Eight pairs in 12 uncorrelated levels, with constant pairing

A grain has 12 twofold levels at ε₁, …, ε₁₂ = 0, 1.5, 2.6, 3.1, 3.2, 3.8, 4.1, 5.3, 8.4, 8.7, 9.1, 11. With b_i† creating a pair in level i and n_i = b_i†b_i = 0 or 1, H = Σ 2ε_i n_i − Σ G_ij b_i†b_j, where G_ij = 0.5 for all i and j. Bound the lowest energy E of 16 electrons that are all paired (495 states).

Bounds are rounded outwards (lower ones down, upper ones up). Gaps come from the printed numbers.

The best single filling of eight levels gives E ≤ 47.2 − 4 = 43.2. Second-order perturbation theory lowers that by 0.5²/6.2 + 0.5²/6.8 + 0.5²/7.6 + 0.5²/8.6 + … (32 terms) ≈ 0.687, to 42.513, which the bounds below show to be over E. ⟨H⟩ is linear in the positive matrix P_ij = ⟨b_i†b_j⟩ of trace 8, and a single pair's energies are ≥ −1.21, 2.01, 4.25, 5.66, 6.30, …, so E ≥ 8·(−1.21) = −9.68. Yang's cap of 8·5/12 = 10/3 on P's eigenvalues gives E ≥ (10/3)·(−1.21) + (10/3)·2.01 + (4/3)·4.25 ≥ 8.33.

Projected BCS gives E ≤ 41.996 and diagonalization gives E ≤ 41.958, a gain of 1.242 on the single filling, and gaps are shares of that. Minimizing ⟨H⟩ under more and more conditions that every state obeys (⪰ 0 marks a Gram matrix) gives lower bounds:
(1) P ⪰ 0, ⟨n_i⟩ ≤ 1 and Σ⟨n_i⟩ = 8 (78 moments, 30 ms): E ≥ 9.428, gap 2619%. This optimum has |P(1,2)| = 1.00, above √((1 − ⟨n₁⟩)(1 − ⟨n₂⟩)) = √((1 − 1.00)(1 − 1.00)), which (2) forbids.
(2) Holes, ⟨b_i b_j†⟩ ⪰ 0 (78 moments, 30 ms): E ≥ 41.818, gap 11%.
(3) Positive density matrices for all 66 sets of two levels (144 moments, 0.2 s): E ≥ 41.818, no gain to these digits.
(4) ⟨n_i n_j⟩ ⪰ 0 and Σ_j ⟨n_i n_j⟩ = 8⟨n_i⟩ (144 moments, 0.1 s): E ≥ 41.914, gap 3.5%.
(5) The 24 matrices ⟨m b_i†b_j + (1 − m) b_j b_i†⟩ ⪰ 0, with m = n_k or 1 − n_k and i, j ≠ k (144 moments, 0.2 s): E ≥ 41.914, no gain to these digits.
(6) Both halves of (5) separately, with Σ_(k≠i,j) ⟨n_k b_i†b_j⟩ = 7 P_ij for i ≠ j (804 moments, 0.6 s): E ≥ 41.925, gap 2.7%.
At (5), dropping (2) gives 41.862, (3) gives 41.818 and (4) gives 41.818.

Some of the moments at some of these optima (uncertified), beside the trial states':
optimum | (1) | (2) | (4) | (6) | projected BCS | diagonalization
⟨n₁⟩ | 1.00 | 0.99 | 0.99 | 0.99 | 0.99 | 0.99
⟨n₅⟩ | 1.00 | 0.97 | 0.98 | 0.98 | 0.98 | 0.98
⟨n₆⟩ | 1.00 | 0.96 | 0.97 | 0.97 | 0.97 | 0.97
⟨n₇⟩ | 1.00 | 0.95 | 0.96 | 0.96 | 0.97 | 0.97
⟨n₈⟩ | 0.56 | 0.90 | 0.93 | 0.94 | 0.94 | 0.94
⟨n₉⟩ | 0.14 | 0.10 | 0.08 | 0.08 | 0.07 | 0.07
⟨n₁₀⟩ | 0.12 | 0.09 | 0.07 | 0.07 | 0.06 | 0.06
⟨n₁₁⟩ | 0.11 | 0.08 | 0.05 | 0.05 | 0.05 | 0.05
⟨n₁₂⟩ | 0.07 | 0.04 | 0.03 | 0.03 | 0.02 | 0.02
P(8,1) | 0.75 | 0.03 | 0.02 | 0.02 | 0.02 | 0.02
P(8,7) | 0.75 | 0.07 | 0.05 | 0.05 | 0.04 | 0.04
P(8,9) | 0.28 | 0.19 | 0.16 | 0.16 | 0.13 | 0.14
P(8,10) | 0.26 | 0.18 | 0.14 | 0.14 | 0.12 | 0.13
P(8,12) | 0.19 | 0.11 | 0.08 | 0.08 | 0.08 | 0.08
P's top eigenvalue | 8.00 | 1.49 | 1.36 | 1.35 | 1.30 | 1.32

In all, E is 41.925 to 41.958, with the lower bound from step (6), whose own certificate isn't printed. Other sectors are bounded by separate runs of step (6) and of the trial states. A single electron added to level 9 blocks it and brings ε = 8.4, for an energy of 50.815 to 50.823, while 8 pairs have 41.925 to 41.958 and 9 have 57.505 to 57.547. The first minus the mean of the other two, an odd–even difference, is 1.062 to 1.108, so an unpaired electron in this level costs energy.